Be³⁺ in a slab of width 4.5, m = 1: a two-sided bound from Temple's inequality, and the terms that raise the lower bound

An electron moves at distance r from a nucleus of charge 4 fixed at the origin. A hard wall confines it to −1.5 ≤ z ≤ 3. E is the lowest level with angular momentum 1 about the z axis. In atomic units
  H = −∇²/2 + V, with V = −4/r.
The task is to bound E from both sides, without a basis set. Proved bounds are rounded outwards at each step, starting from unrounded values. The window and the final percentages come from the printed energies, and a number after “at most” is rounded up.

The configurations are |z| ≤ r with −1.5 ≤ z ≤ 3. The lowest state is unique and has no nodes beyond those that its symmetry forces, so it is χ times a function of r and z, where χ = x + iy. As ∇²χ = 0, ∇²(χf) = χΔf, where Δf = ∇²f + 2∇χ·∇f/χ. Then
  |∇r|² = 1, |∇z|² = 1, ∇r·∇z = z/r, Δr = 4/r, Δz = 0.

Let E₁ be the next level among states of this form, or the start of their continuum if there is none. On these states (H − E)(H − E₁) ≥ 0, as no level lies between. For a trial state with mean ⟨H⟩ < E₁ and variance σ² = ⟨H²⟩ − ⟨H⟩², that gives
  ⟨H⟩ − σ²/(E₁ − ⟨H⟩) ≤ E ≤ ⟨H⟩ (Temple's inequality).
E₁ may be replaced by a proved lower bound that is still above ⟨H⟩, but not by a variational estimate, which is too high. So first bound E₁ from below.

Share the kinetic energy between K = −κ∇²/2 − 4/r and L = −η²∇²/2, with κ + η² = 1.
Take K first, without the wall. This is hydrogen-like, with levels −8/(κn²), and among all states with this angular momentum about the axis there is one with n = 2 below those with n = 3. So its two lowest levels are at least K₀ = −2/κ and K₁ = −8/(9κ).
Now take L. Motion along the walls is free, so the spectrum is continuous from its lowest point, and motion between them costs at least η²π²/40.5, where π² > 9.86. So its two lowest levels are at least L₀ = 0.2434η² and L₁ = 0.2434η².
By Weyl's inequality, E₁ is at least K₁ + L₀ and at least K₀ + L₁. Scan η from 0 to 0.95 in steps of 0.05. Some of the results, including the best, are:
  η | K₁ + L₀ | K₀ + L₁
  0 | −0.89 | −2.00
  0.3 | −0.96 | −2.18
  0.6 | −1.31 | −3.04
  0.9 | −4.49 | −10.33
The best is η = 0, which proves E₁ ≥ −0.89.

Another way is to use 1/r ≤ 1/ρ, where ρ is the distance from the axis. The motions along and across the axis then separate. Across it, there is a two-dimensional hydrogen-like atom, with levels −8/n², and with this angular momentum the lowest two have n = 3/2 and 5/2, and are −32/9 and −32/25. Along it, the levels between the walls are at least j²π²/40.5, and as π² > 9.86, those with j = 1 and 2 are at least 0.2434 and 0.9738. Exciting one or the other gives at least −1.04 or −2.59, which proves E₁ ≥ −2.59.

The better of these is E₁ ≥ −0.89. Now take ψ = χwP exp(−S), where w = 4.5 + 1.5z − z² vanishes on the wall. For any function g,
  H(χg exp(−S)) = χ(Wg + ∇S·∇g − Δg/2) exp(−S), with W = V + ΔS/2 − |∇S|²/2.
The variance is the mean square of Hψ/ψ − ⟨H⟩, the deviation of the local energy. Each round shows how much of it lies in a few regions, but chooses its term by scanning a fixed list of 18 terms for P and 3 for S. A constant in a denominator is tried at two values, and the better is used. Terms are ranked by the lower bound that they give. The best term, one of the next four, the one with the lowest ⟨H⟩ and a few drawn at random are shortlisted and optimized more thoroughly, and the best of them is kept. A large variational calculation, which is no part of the proof, is done first to set the regions and the constants, to measure gains and to judge when to stop.
The tables below are only computed. Those of the shortlists use unrounded values, and leave out near-ties with the best. For each state that is kept, P is optimized again after S is rounded, and ⟨H⟩ and σ² are enclosed by quadrature with rigorous error bounds.

Start with S = 1.9r and P = 1.
Then ⟨H⟩ ≈ −1.9044 and σ² ≤ 0.137. Temple's correction is at most 0.137/1.01 ≤ 0.136, which proves −2.041 ≤ E ≤ −1.904.

Round 1. Of four regions, which may overlap, those with the most variance are:
  region | probability | share of σ² | mean deviation there
  r < 0.55 | 7% | 8% | −0.23
  r > 2 | 10% | 11% | 0.06
  z < −0.62 | 4% | 58% | −1.1
With all the parameters optimized again for each shortlisted term:
  term | its coefficient | ⟨H⟩ | σ² | lower bound
  r² in S | no gain (meaning under about 1% of what is left to gain)
  z/(2 + r) in P | −0.38 | −1.9197 | 0.113 | −2.029
  z²/r in P | 0.13 | −1.9107 | 0.112 | −2.021
  1/(3 + r + z) in P | 62 | −1.9271 | 0.0854 | −2.009
  z² in S | −0.23 | −1.9006 | 0.0867 | −1.986
Keep z² in S, although 1/(3 + r + z) in P gives a lower ⟨H⟩. Rounded, S = 1.95r − 0.23z² and P = 1.
Then ⟨H⟩ ≈ −1.90056 and σ² ≤ 0.0868. Temple's correction is at most 0.0868/1.01 ≤ 0.0860, which proves −1.9866 ≤ E ≤ −1.9005.

Round 2. Of four regions, which may overlap, those with the most variance are:
  region | probability | share of σ² | mean deviation there
  r > 2 | 13% | 14% | 0.19
  z < −0.62 | 5% | 31% | −0.55
  z > 0.87 | 17% | 31% | 0.38
With all the parameters optimized again for each shortlisted term:
  term | its coefficient | ⟨H⟩ | σ² | lower bound
  z in S | 0.28 | −1.94647 | 0.0127 | −1.9585
  z/(2 + r) in P | −0.67 | −1.93929 | 0.0243 | −1.9625
  z²/(0.5 + r) in P | −0.080 | −1.89980 | 0.0867 | −1.9857
  z in P | −0.27 | −1.94687 | 0.0120 | −1.9582
  r in P | no gain
  1/(2 + r − z) in P | −0.69 | −1.92348 | 0.0522 | −1.9740
Keep z in P. Rounded, S = 2r − 0.3z² and P = 1 − 0.27z.
Then ⟨H⟩ ≈ −1.94643 and σ² ≤ 0.0126. Temple's correction is at most 0.0126/1.05 ≤ 0.0120, which proves −1.9585 ≤ E ≤ −1.9464.
In one more round, the best term closes less than a fifth of the gap from the last table's best bound to the large calculation's E, so stop here.

The window is 0.012 wide. The large variational calculation gives E ≈ −1.9487 and E₁ ≤ −0.76 (computed). So 81% of the window lies below E, and a better bound on E₁ could cut Temple's correction by at most 11%.